Weighted clusters for the spin-1/2 ring-exchange model on the stacked dice lattice, J = (1, 1, 1), K = 1

Spins 1/2 sit on the infinite stacked dice lattice (identical layers directly above each other). Its 3D cell has three sites (A, B1, B2), and B1(1,0,0) is B1 shifted by (1,0,0) cells. Each cell's nine bonds form three symmetry classes:
class 1, J₁ = 1: A–B1, A–B1(1,0,0), A–B1(0,1,0), A–B2, A–B2(−1,0,0), A–B2(0,−1,0) (in a layer, making sheets)
class 2, J₂ = 1: B1–B1(0,0,1), B2–B2(0,0,1) (between layers, making chains)
class 3, J₃ = 1: A–A(0,0,1) (between layers, making chains)
H = Σ J Sᵢ·Sⱼ + K Σ R counts each bond once, with K = 1 and ħ = 1. Each cell has a term R on the rings A–B1(0,1,0)–A(0,1,0)–B2, A–B1(1,0,0)–A(1,−1,0)–B2(0,−1,0) and A–B1(1,0,0)–A(1,0,0)–B2. It is the cyclic permutation of the four spins plus its inverse. Bound the ground-state energy per site, e.

Bounds are rounded outwards (lower ones down, upper ones up). Unless stated otherwise, gaps and percentages come from the printed numbers.

Let c₁, c₂, c₃ be the means of ⟨S·S⟩ over each class and r that of ⟨R⟩ over the rings. Then e = 2c₁ + (2/3)c₂ + (1/3)c₃ + r. One bond has S·S = −3/4, 1/4 at total spin 0, 1, with levels −0.75, 0.25. R lies between −2 and 2. Term by term, e ≥ −3 × 0.75 − 2 = −4.2500.

Any state bounds e from above. These repeat a unit along the given cell vectors, perhaps with commuting or disjoint gates on top, so that interval arithmetic can evaluate them on the infinite lattice.
optimized unit | repeated by | e ≤
six unentangled spins | (1,0,0) (0,1,0) (0,0,2) | −0.75 + 10⁻⁶
two 12-site clusters | (1,0,2) (1,0,−2) (1,−2,0) | −0.9628
two 12-site clusters joined by four 4-site, two 3-site and one 2-site gate | (1,0,2) (1,0,−2) (1,−2,0) | −1.0388

For Anderson's cluster bound, spread one cell's total couplings, 6 for c₁, 2 for c₂, 1 for c₃ and 3 for r, over the matching terms in a cluster, to make an operator W. Averaged over its symmetry copies, ⟨W⟩ = 3e in the ground state, so e ≥ λ/3 for its lowest eigenvalue λ. The weights can be tuned, and other terms added with weights that cancel over equivalent places, since neither changes that average. These are five of 35 clusters tried with tuned weights, each the best trade-off of bound and simplicity in its size range, except II, picked as a weaker contrast:
I, a square with four of its 18 neighbours: A, B1, B1(0,0,1), A(0,0,1), B2(−1,0,0), B2(0,−1,0), A(−1,0,0), A(0,−1,0)
II, a hexagon with two of its 26 neighbours: A, B1, A(−1,0,0), A(−1,0,1), B2(−1,0,1), A(0,0,1), B1(0,0,1), B2(−1,0,0)
III, B1 with its five neighbours and five further sites: B1, A, A(−1,0,0), A(0,−1,0), B2(−1,−1,0), B1(0,0,1), B1(0,0,−1), B2(−1,0,0), B2(0,−1,0), A(0,0,1), A(0,0,−1)
IV, a class-1 bond with ten of its eleven neighbours and one further site: A, B1, A(−1,0,0), A(0,−1,0), B2(−1,−1,0), B2(−1,0,0), B2(0,−1,0), A(0,0,1), A(0,0,−1), B1(0,0,1), B1(0,0,−1), B1(1,0,0), B1(0,1,0)
V, a class-1 bond with its eleven neighbours and three further sites: A, B1, B2, B2(−1,0,0), B2(0,−1,0), A(−1,0,0), A(0,−1,0), B2(−1,−1,0), A(0,0,1), A(0,0,−1), B1(0,0,1), B1(0,0,−1), B1(1,0,0), B1(0,1,0), A(1,−1,0), A(−1,1,0)

The table has certified lower bounds on e, with the number of free weights in brackets. The gap is from a row's best bound to the best trial state's energy, relative to 1.2888, that state's depth below the infinite-temperature energy 0.25.
cluster | sites | bonds by class | equal weights | tuned weights | added pair terms | added four-site terms | gap | seconds
I | 8 | 8+1+1 | −2.5020 | −2.3665 (4) | −2.3557 (8) | −2.1514 (30) | 86% | 0.3
II | 8 | 8+2+2 | −2.6707 | none free | none free | none free | 127% | 0.2
III | 11 | 11+2+2 | −2.2432 | −2.0620 (6) | −2.0514 (14) | −2.0437 (107) | 78% | 21
IV | 13 | 13+2+2 | −2.1752 | −2.0340 (7) | −1.9446 (20) | not run | 70% | 3
V | 16 | 18+2+2 | −2.1229 | −1.7788 (11) | −1.7240 (38) | not run | 53% | 49
On V, tuned weights close 32% of the gap from −2.1229 and added pair terms 5.1%.

Number the sites of V from 1 to 16. Each row's terms share its weight evenly.
for | terms | equal weight | mean in a ground state of that W | tuned weight
c₁ | 1–2 | 1/3 | −0.158 | 1.26
c₁ | 1–3 | 1/3 | −0.270 | 0.8
c₁ | 1–4, 1–5 | 2/3 | 0.011 | 1.84
c₁ | 1–13, 1–14 | 2/3 | −0.048 | 1.88
c₁ | 2–6, 2–7 | 2/3 | −0.133 | 0.86
c₁ | 4–6, 5–7 | 2/3 | −0.175 | 0.07
c₁ | 4–16, 5–15 | 2/3 | −0.329 | −0.19
c₁ | 6–8, 7–8 | 2/3 | −0.329 | −0.09
c₁ | 9–11, 10–12 | 2/3 | −0.550 | 0
c₁ | 13–15, 14–16 | 2/3 | −0.506 | −0.43
c₂ | 2–11, 2–12 | 2 | −0.253 | 2
c₃ | 1–9, 1–10 | 1 | −0.217 | 1
r | 6–2–1–4, 7–2–1–5 | 1.2 | −0.950 | 1.43
r | 1–13–15–5, 16–14–1–4 | 1.2 | −1.606 | 1.21
r | 6–2–7–8 | 0.6 | −1.772 | 0.36
Equal weights let c₁ be −0.550 on 9–11 but 0.011 on the equivalent 1–4. Tuning gives these two terms the weights 0 and 0.92, and both means become −0.153 in a mixture of the tuned W's lowest states. For total Sᶻ = 0, 1, 2, 3, 4, W's lowest levels are −5.3365, −5.3365, −5.3365, −5.3361, −5.3361, and no other sector goes below the least of them. With these rounded weights, interval Cholesky factorization proves W ≥ −5.3366, so e ≥ −1.7789. The table's −1.7788 comes from a separate certificate, with the weights tuned to seven decimals.

That optimum still tells apart operators that the lattice makes equivalent. Added terms equalize the sets (a), (b) and (c) in turn, each the best of up to four tried, using twelve of the 27 further free weights.
set | added terms | mean just before its turn | weight
(a) | S·S on 1–11, 1–12 | 0.041 | 0.12
(a) | S·S on 2–9, 2–10 | 0.063 | 0.37
(a) | S·S on 3–9, 3–10 | 0.248 | 0.21
(a) | S·S on 4–9, 4–10, 5–9, 5–10 | −0.048 | −0.17
(a) | S·S on 6–11, 6–12, 7–11, 7–12 | −0.034 | −0.52
(a) | S·S on 9–13, 9–14, 10–13, 10–14 | −0.003 | −0.01
(b) | S·S on 1–8 | 0.016 | 0.38
(b) | S·S on 2–15, 2–16 | −0.081 | −0.15
(b) | S·S on 3–15, 3–16 | 0.033 | 0.17
(b) | S·S on 4–7, 5–6 | −0.108 | −0.24
(b) | S·S on 6–14, 7–13 | −0.108 | −0.16
(c) | S·S on 1–6, 1–7 | −0.022 | −0.3
(c) | S·S on 1–15, 1–16 | 0.017 | 0.72
(c) | S·S on 6–7 | −0.054 | −0.22
(c) | S·S on 6–16, 7–15 | −0.072 | −0.2
The 15 earlier weights are now 1.07, 1.06, 2.02, 2.31, −0.03, −0.58, 0.16, −0.19, 0.22, −0.04, 2, 1, 1.47, 1.17, 0.36. With this rounding, W ≥ −5.2039, so e ≥ −1.7347, a gain of 0.0442. With unrounded weights, the three steps bring 53%, 29% and 18% of the gain. The table's −1.7240 comes from a separate certificate, with all 38 free weights tuned to seven decimals.

The best lower bound is the table's entry for V with added pair terms, whose certificate isn't printed. So −1.7240 ≤ e ≤ −1.0388, which is 0.2888 to 0.9740 below the unentangled state's −0.75. Diagonalizing 18 sites with periods (1,0,1) (1,−1,−2) (1,−2,1) gives an uncertified −1.3005.
uncertified mean | optimum of cluster V | best trial state | difference × coefficient in e
c₁ | −0.1470 | −0.2266 | −0.1592
c₂ | −0.2675 | −0.2110 | 0.0377
c₃ | −0.0972 | −0.1308 | −0.0112
r | −1.2192 | −0.4014 | 0.8178
The last column adds up to 0.6851, which differs from cluster V's gap of 0.6852 owing to rounding.

Retuning cluster IV, without added terms, at other values of K gives these bounds, beside its uncertified means:
K | e ≥ | c₁ | c₂ | c₃ | r
0.25 | −1.0552 | −0.28 | −0.35 | −0.31 | −0.62
0.5 | −1.3036 | −0.21 | −0.24 | −0.22 | −1.28
0.75 | −1.6543 | −0.18 | −0.18 | −0.17 | −1.48
1.25 | −2.4249 | −0.16 | −0.13 | −0.12 | −1.58
1.5 | −2.8215 | −0.16 | −0.11 | −0.11 | −1.59
2 | −3.6233 | −0.15 | −0.10 | −0.09 | −1.61
Used as a trial state at another K, the original ground state has energy e + (r)(K − 1), which can't be below that row's bound. Since e ≤ −1.0388, K = 0.25 gives r ≤ (−1.0552 + 1.0388)/(−0.75) ≤ 0.022.